Delsarte–Yudin and Cohn–Woo three-point bounds for 35 particles on the sphere S³ with the Riesz repulsion 1/r⁴

N = 35 classical particles lie on the unit sphere in ℝ⁴, and r is the chord between two. The energy E sums 1/r⁴ over all 595 pairs, and E₀ is its minimum.

Bounds are rounded outwards (lower ones down, upper ones up) after allowing for numerical error, which can move even a round value. The percentages that pairs and triples leave or close come from the printed bounds, and shares of the slack are rounded so that they add up.

With t = x·y = 1 − r²/2, a pair has f(t) = 1/(2 − 2t)². The zonal polynomials of S³ are P₁ = t, P₂ = (4t² − 1)/3, P₃ = 2t³ − t, P₄ = (16t⁴ − 12t² + 1)/5, P₅ = (16t⁵ − 16t³ + 3t)/3, P₆ = (64t⁶ − 80t⁴ + 24t² − 1)/7, P₇ = 16t⁷ − 24t⁵ + 10t³ − t, … By the addition theorem, each structure factor S_k = 1 + (2/35) Σ_pairs P_k(t) is a sum of squares. For h = Σ c_k P_k,
E = 612.5 c₀ − 17.5 h(1) + Σ_pairs (f − h) + 17.5 Σ_(k≥1) c_k S_k,
so E₀ ≥ 612.5 c₀ − 17.5 h(1) if h ≤ f and c₁, c₂, … ≥ 0.

Where should h touch f? The uniform moments are ⟨t^j⟩ = 0, 1/4, 0, 1/8, 0, 5/64, 0, … If S₁ to S_m vanished, a particle's 34 partners would have Σ t^j = 35⟨t^j⟩ − 1 = −1, 31/4, −1, 27/8, −1, 111/64, −1, … up to j = m. Rule m, the Gauss or Radau quadrature for these sums, puts w partners at each root t of a polynomial. As f's derivatives are nonnegative, its Hermite interpolant there is an h ≤ f. Each has c_k ≥ 0, and proves E₀ ≥ 17.5 Σ w f. The last column is the rule's own 1 + Σ w P_(m+1)(t), which no real configuration can make negative. All entries are calculated from the unrounded t and w.
m | polynomial | t (w) | f(t) | lower bound | S_(m+1)
1 | 34t + 1 | −1/34 (34) | 0.2359 | 140 | −10
2 | (t + 1)(44t − 9) | −1 (6.6), 0.205 (27.4) | 0.06250, 0.3951 | 196 | −11
3 | 40t² + 4t − 9 | −0.527 (16.27), 0.427 (17.73) | 0.1072, 0.7614 | 266.7 | −4.9
4 | (t + 1)(54t² − 10t − 9) | −1 (2.23), −0.326 (17.93), 0.511 (13.84) | 0.06250, 0.1422, 1.046 | 300.4 | −4.3
5 | 42t³ + 12t² − 17t − 2 | −0.744 (7.27), −0.112 (15.88), 0.570 (10.85) | 0.08221, 0.2021, 1.354 | 323.76 | −1.2
6 | (t + 1)(48t³ + 6t² − 18t − 1) | −1 (0.7), −0.652 (8.35), −0.055 (14.71), 0.581 (10.23) | 0.06250, 0.09166, 0.2246, 1.427 | 327.62 | 1.8
At m = 7, 16t⁴ + 32t³ − 12t − 1 has a root outside (−1, 1). Rule 6 has S₈ = 5.4, S₉ = −1.4, S₁₀ = −0.43, S₁₁ = 0.81, S₁₂ = 1.5. Imposing S_k ≥ 0 up to k = 22 gives 328.67.

For an explicit h of degree 6, round the nodes to −1, −0.7, −0.7, −0.1, −0.1, 0.6, 0.6 (doubled where h is tangent). Calculated unrounded and shown to 5 decimals, f's divided differences are
order 0: 0.0625, 0.08651, 0.08651, 0.20661, 0.20661, 1.5625, 1.5625
order 1: 0.08002, 0.10177, 0.20018, 0.37566, 1.93698, 7.8125
order 2: 0.07251, 0.16401, 0.29247, 2.23047, 8.3936
order 3: 0.10167, 0.21409, 1.49077, 8.80447
order 4: 0.12492, 0.98206, 5.62592
order 5: 0.53571, 3.57221
order 6: 1.89781
h = 0.0625 + 0.08002(t + 1) + 0.07251(t + 1)(t + 0.7) + 0.10167(t + 1)(t + 0.7)² + 0.12492(t + 1)(t + 0.7)²(t + 0.1) + 0.53571(t + 1)(t + 0.7)²(t + 0.1)² + 1.89781(t + 1)(t + 0.7)²(t + 0.1)²(t − 0.6)
= 0.24626 + 0.41907t + 0.26659t² + 0.67173t³ + 3.07397t⁴ + 4.33133t⁵ + 1.89781t⁶
= 0.84542 + 2.10847 P₁ + 2.72969 P₂ + 2.50153 P₃ + 1.70195 P₄ + 0.81212 P₅ + 0.20757 P₆.
Here f − h = (t + 1)(t + 0.7)²(t + 0.1)²(t − 0.6)² f⁽⁷⁾(ξ)/5040 ≥ 0, h(1) = 10.9068 and E₀ ≥ 326.9.

Could real particles follow rule 6? Call its shells A, B, C, D. The polynomials ℓ_a = Σ ℓ_ak P_k that are 1 on shell a and 0 on the others are −0.02 − 0.24 P₁ − 0.18 P₂ − 0.96 P₃, 0.3371 − 0.2282 P₁ + 1.3855 P₂ + 1.9507 P₃, 0.3103 − 0.5328 P₁ − 2.2367 P₂ − 1.3935 P₃, 0.3726 + 1.0009 P₁ + 1.0312 P₂ + 0.4029 P₃. Sums of their products would be uniform averages, so a pair in shell c, at t, would carry 35 Σ ℓ_ak ℓ_bk P_k(t)/n_k − ℓ_a(1)δ_bc − ℓ_b(1)δ_ac triangles with the other sides a and b, where n_k = 1, 4, 9, 16 counts harmonics. The table uses the unrounded t and ℓ, and takes each triangle on one of its sides.
ab on c | Gram determinant | count
AA on A | −4 | 0.42
AB on A | −2.727 | −1.034
AC on A | −1.113 | 1.156
AD on A | −0.175 | −0.842
BB on A | −1.698 | 2.662
BC on A | −0.499 | −3.507
BD on A | −0.005 | 10.231
CC on A | −0.012 | 16.094
CD on A | −0.277 | 0.972
DD on A | −1.353 | −0.127
BB on B | −0.826 | −0.655
BC on B | 0.101 | 3.432
BD on B | 0.307 | 4.352
CC on B | 0.566 | 6.696
CD on B | 0.276 | 4.88
DD on B | −0.541 | 0.144
CC on C | 0.991 | 4.765
CD on C | 0.659 | 4.383
DD on C | 0.284 | 3.035
DD on D | 0.379 | 4.761
The count is negative for AB on A, AD on A, BC on A, DD on A and BB on B. The count is positive, although a negative determinant forbids the triangle, for AA on A, AC on A, BB on A, BD on A, CC on A, CD on A and DD on B.

For three distinct particles x, y, z let u = x·y, v = x·z, p = y·z − uv and q = (1 − u²)(1 − v²). The zonal polynomials of the azimuths about x become Q₀ = 1, Q₁ = p, Q₂ = (3p² − q)/2, Q₃ = (5p³ − 3pq)/2, Q₄ = (35p⁴ − 30p²q + 3q²)/8, Q₅ = (63p⁵ − 70p³q + 15pq²)/8, … Averaged over triples, M_k[i, j] = 33⟨u^i v^j Q_k⟩ + ⟨u^(i+j) (1 − u²)^k⟩ is positive semidefinite, by the same addition theorem, and the Gram determinant requires q ≥ p². A semidefinite program adds this up to total degree D, and interval arithmetic verifies its bound.
D | moments | nearest shells t (w) with w > 0.06, uncertified | lower bound | seconds
12 | 101 | …, −0.69 (6.5), −0.36 (1.1), −0.28 (4.6), 0.01 (11.1), 0.59 (9.9) | 328.68 | 1.1
14 | 146 | …, −0.3 (4.6), −0.02 (10.6), 0.16 (1.3), 0.57 (5.2), 0.6 (4.7) | 329.29 | 3.8
16 | 203 | …, −0.19 (5.9), 0.03 (8.7), 0.33 (0.5), 0.59 (9.2), 0.64 (0.4) | 329.95 | 9.7

The best of 1000 numerical descents has, numerically, 9 kinds of site, with t from −0.966 to 0.682. Its verified energy gives 329.95 ≤ E₀ ≤ 333.47. Pairs alone leave 1.4% of the upper bound. Triples close 0.2% of that at D = 12, 12.9% at D = 14 and 26.7% at D = 16, leaving 1.1%.

At D = 16 the gain over pairs (uncertified) falls to 91% without M₀, 22% without M₁, 53% without M₂, 42% without M₃, 92% without M₄ and 86% without M₅. It stays above 95% without q ≥ p². These tests don't cover the other constraints. S₁ to S₁₀ are 0, 0.0010, 0, 0.0023, 0.00016, 0.030, 2.7, 3.0, 0.53, 0 in the relaxed optimum (where 0 means under 10⁻⁴) and 2.0×10⁻⁵, 0.0021, 0.0020, 0.013, 0.035, 0.078, 2.8, 2.5, 0.46, 0.46 in the trial. On the trial, the certificate's slack comes from penalized triangles (48%), M₂ (8%), M₅ (8%), M₄ (7%), M₀ (7%), M₃ (7%), M₁ (6%) and smaller terms (9%). No pair's slack can exceed the gap, so interval bounds on it show that a ground state has every r ≥ 0.48.